Three strictly correlated electrons in a harmonic wire

On a continuous line, ρ is the density of oscillator levels of unit length, occupied by 2 in n = 0 and 1 in n = 1. Pairs at distance d repel with w = 1/d − 1/√(d² + 16). V is the least mean repulsion of any plan, a joint distribution of the three positions with density ρ.

Bounds on the repulsion are rounded outwards (lower ones down, upper ones up), but the terms of a sum to the nearest. Gaps come from the printed numbers.

Let N(x) be the mean number to the left of x. For falling, convex w, Seidl's plan is optimal (Colombo, De Pascale and Di Marino): draw t uniformly from (0, 1), and put the electrons where N(x) = t, t + 1 and t + 2. It keeps the count in every interval as steady as whole numbers allow. Here the electrons' territories meet at x = −0.44 and 0.44.

To bound its energy, cut t into K equal slices. Since w is convex, a pair's mean repulsion in a slice is at least w at its mean distance (Jensen), and at most the chord of w there, drawn across all distances that the positions' ranges allow (w at the least, if they are unbounded). For K = 5, with the chords from unrounded positions:
t | ranges of the positions | mean positions | repulsion ≥ | ≤
0 to 0.2 | −∞ to −1.36, −0.44 to −0.27, 0.44 to 0.63 | −1.69, −0.36, 0.54 | 0.515 + 0.230 + 0.867 ≥ 1.61 | 2.10
0.2 to 0.4 | −1.36 to −1.05, −0.27 to −0.09, 0.63 to 0.83 | −1.198, −0.177, 0.725 | 0.737 + 0.295 + 0.865 ≥ 1.89 | 2.02
0.4 to 0.6 | −1.05 to −0.83, −0.09 to 0.09, 0.83 to 1.05 | −0.936, 0.000, 0.936 | 0.825 + 0.308 + 0.825 ≥ 1.95 | 2.08
0.6 to 0.8 | −0.83 to −0.63, 0.09 to 0.27, 1.05 to 1.36 | −0.725, 0.177, 1.198 | 0.865 + 0.295 + 0.737 ≥ 1.89 | 2.02
0.8 to 1 | −0.63 to −0.44, 0.27 to 0.44, 1.36 to ∞ | −0.54, 0.36, 1.69 | 0.867 + 0.230 + 0.515 ≥ 1.61 | 2.10

Averaging over the slices, with the last upper bound standing for V in gap/V:
K | V ≥ | V ≤ | gap/V | time
1 | 1.74 | no bound | – | 0.01 s
2 | 1.77 | 3.55 | 98% | <0.01 s
5 | 1.790 | 2.064 | 15% | 0.02 s
20 | 1.8066 | 1.8297 | 1.3% | 0.05 s
100 | 1.80791 | 1.80985 | 0.11% | 0.3 s
500 | 1.808039 | 1.808251 | 0.012% | 1 s

The dual certificate is the Kantorovich potential u, whose slope at x is the leftward force from the other electrons when one is at x. With u(−∞) = 0, uncertified and from unrounded positions:
x | ρ | N(x) | the others | u′ | u
−2.25 | 0.043 | 0.010 | −0.4, 0.5 | 0.40 | 0.49
−2 | 0.10 | 0.028 | −0.4, 0.5 | 0.52 | 0.60
−1.75 | 0.21 | 0.066 | −0.4, 0.5 | 0.69 | 0.75
−1.5 | 0.39 | 0.140 | −0.3, 0.6 | 0.91 | 0.95
−1.25 | 0.61 | 0.263 | −0.2, 0.7 | 1.15 | 1.21
−1 | 0.83 | 0.444 | −0.1, 0.9 | 1.36 | 1.53
−0.75 | 1.0 | 0.674 | 0.2, 1.2 | 1.46 | 1.88
−0.5 | 1.1 | 0.939 | 0.4, 1.8 | 1.42 | 2.25
−0.25 | 1.1 | 1.218 | −1.3, 0.6 | 0.39 | 2.45
0 | 1.1 | 1.500 | −0.9, 0.9 | 0.00 | 2.49
0.25 | 1.1 | 1.782 | −0.6, 1.3 | −0.39 | 2.45
0.5 | 1.1 | 2.061 | −1.8, −0.4 | −1.42 | 2.25
0.75 | 1.0 | 2.326 | −1.2, −0.2 | −1.46 | 1.88
1 | 0.83 | 2.556 | −0.9, 0.1 | −1.36 | 1.53
1.25 | 0.61 | 2.737 | −0.7, 0.2 | −1.15 | 1.21
1.5 | 0.39 | 2.860 | −0.6, 0.3 | −0.91 | 0.95
1.75 | 0.21 | 2.934 | −0.5, 0.4 | −0.69 | 0.75
2 | 0.10 | 2.972 | −0.5, 0.4 | −0.52 | 0.60
2.25 | 0.043 | 2.990 | −0.5, 0.4 | −0.40 | 0.49